He₂³⁺ along a magnetic field of 2.4e10 T

Nuclei of charges 2 and 2 are fixed on the z axis at −0.1 and 0.1, at distances r₁ and r₂ from the electron. In atomic units the nonrelativistic electron has H = ½(p + A)² − 50000 − 2/r₁ − 2/r₂, with A = 50000(−y, x, 0), so B = 100000, and the lowest Landau level is at 0. In the 3D continuum, enclose E, the second level with L_z = −1.

Bounds, including those on constants and percentages, are rounded outwards (lower ones down, upper ones up), as are the least and greatest depths. Gaps and percentages come from the printed numbers.

The Landau level n costs 100000n. Let Vₙ(z) be the attraction's element between levels 0 and n. A unit charge at the origin has V₀ = √50000·[(1 − 2ζ²)g + 2ζ]/2, with ζ = √50000·|z| and g = √π exp(ζ²) erfc ζ. That peaks at ½√(50000π) ≤ 199, where (Vₙ/V₀)² = 1/8, 3/64 and 25/1024 for n = 1, 2, 3, and falls as 1/|z| − 0.00002/|z|³. On n ≥ 1, a computed matrix norm gives 1/r ≤ 0.73n√B, so the attraction uses at most 4·0.73/√100000 ≤ 0.0093 of those levels' cost. Completing the square on them puts E between the second levels of the 1D wells V₀ (of all the nuclei) and
  W = V₀ + Y/0.9907,  Y = Σ Vₙχₙ over all n ≥ 1.
Freezing z gives χₙ = Vₙ/(100000n), and Schur's test allows the smoothed χₙ = (100000n + ½p_z²)⁻¹Vₙ. The table's Y is summed from unrounded Vₙ.
z | axial attraction | V₀ | V₁ | V₂ | frozen Y | smoothed Y
0 | 40.0 | 39.9 | 0.0561 | 2.0e-4 | 3.1e-8 | 3.2e-8
0.1 | ∞ | 406 | 140 | 86 | 0.26 | 0.19
0.1015 | 1340 | 378 | 115 | 63 | 0.16 | 0.14
0.103 | 677 | 331 | 80.2 | 37 | 0.073 | 0.072
0.106 | 343 | 250 | 37.4 | 12 | 0.015 | 0.018
0.112 | 176 | 158 | 10.2 | 1.6 | 0.0010 | 0.0014
0.13 | 75.4 | 73.9 | 0.955 | 0.035 | 9.1e-6 | 9.8e-6
0.22 | 22.9 | 22.9 | 0.0171 | 4.2e-5 | 2.9e-9 | 2.9e-9

The nodes of u″ = −q²u, q² = 2(depth + ε), count the levels below ε. Take ε = −70.7 with the frozen W's greatest depth in each step, and ε = −20.6 with V₀'s least. Start from u(0) = 0, by symmetry, and carry q and u′/u unrounded.
z | greatest | q | final u′/u | least | q | final u′/u
0 to 0.071 | 79.3 | 4.15 | 13.7 | 39.9 | 6.21 | 13.2
0.071 to 0.086 | 142 | 11.9 | 9.54 | 79 | 10.8 | 9.50
0.086 to 0.093 | 230 | 17.8 | 6.84 | 141 | 15.5 | 7.32
0.093 to 0.098 | 364 | 24.2 | 3.76 | 229 | 20.4 | 5.04
0.098 to 0.103 | 407 | 25.9 | 0.370 | 331 | 24.9 | 1.87
0.103 to 0.107 | 332 | 22.9 | −1.72 | 228 | 20.4 | 0.210
0.107 to 0.114 | 229 | 17.8 | −4.00 | 140 | 15.5 | −1.47
0.114 to 0.13 | 141 | 11.9 | −6.71 | 73.9 | 10.3 | −3.26
0.13 to 0.15 | 74.2 | 2.65 | −7.92 | 47.5 | 7.33 | −4.65
0.15 to 0.19 | 47.8 | 6.77i | −8.87 | 28.9 | 4.07 | −6.56
Beyond 0.19 the depths 29.1 and 0 add a node if u′/u < −9.12 and −6.42. With 0 and 1 nodes in z > 0, −70.7 ≤ E ≤ −20.6.

With fine steps, and χ₁ to χ_N smoothed and used in the trial f(z)(|0⟩ + Σχₙ|n⟩):
N | lower | upper | gap/binding | seconds
0 | −43.929 | −43.913 | 0.036% | 0.7
1 | −43.9278 | −43.9208 | 0.016% | 0.7
3 | −43.9276 | −43.9220 | 0.013% | 0.7
10 | −43.9276 | −43.9223 | 0.012% | 0.6
40 | −43.9276 | −43.9223 | 0.012% | 0.7
Relative gaps use the electron's binding energy at the best upper bound, 43.9223, or about 1200 eV. The adiabatic approximation, which keeps V₀ alone, has its level between −43.9190 and −43.9139. So the fine steps account for a gap of at most 0.012%, and that approximation misses between 0.0075% and 0.032% of the binding.

The adiabatic state has ⟨V₀⟩ ≈ 94.6 and √⟨z²⟩ ≈ 0.161 (uncertified), and rms distance from the axis √(4/100000) ≈ 0.00632.

At spacing R the nuclei repel with 4/R:
R | E from | to | total from | to
0.05 | −9.438 | −9.435 | 70.562 | 70.565
0.1 | −17.719 | −17.715 | 22.281 | 22.285
0.15 | −32.407 | −32.402 | −5.741 | −5.735
0.2 | −43.928 | −43.922 | −23.928 | −23.922
0.3 | −54.610 | −54.604 | −41.277 | −41.270
0.4 | −57.690 | −57.684 | −47.690 | −47.684
0.8 | −57.735 | −57.730 | −52.735 | −52.730
These points don't bracket a minimum. A lone He⁺ with L_z = −1 has its lowest level between −55.260 and −55.254, below every total here.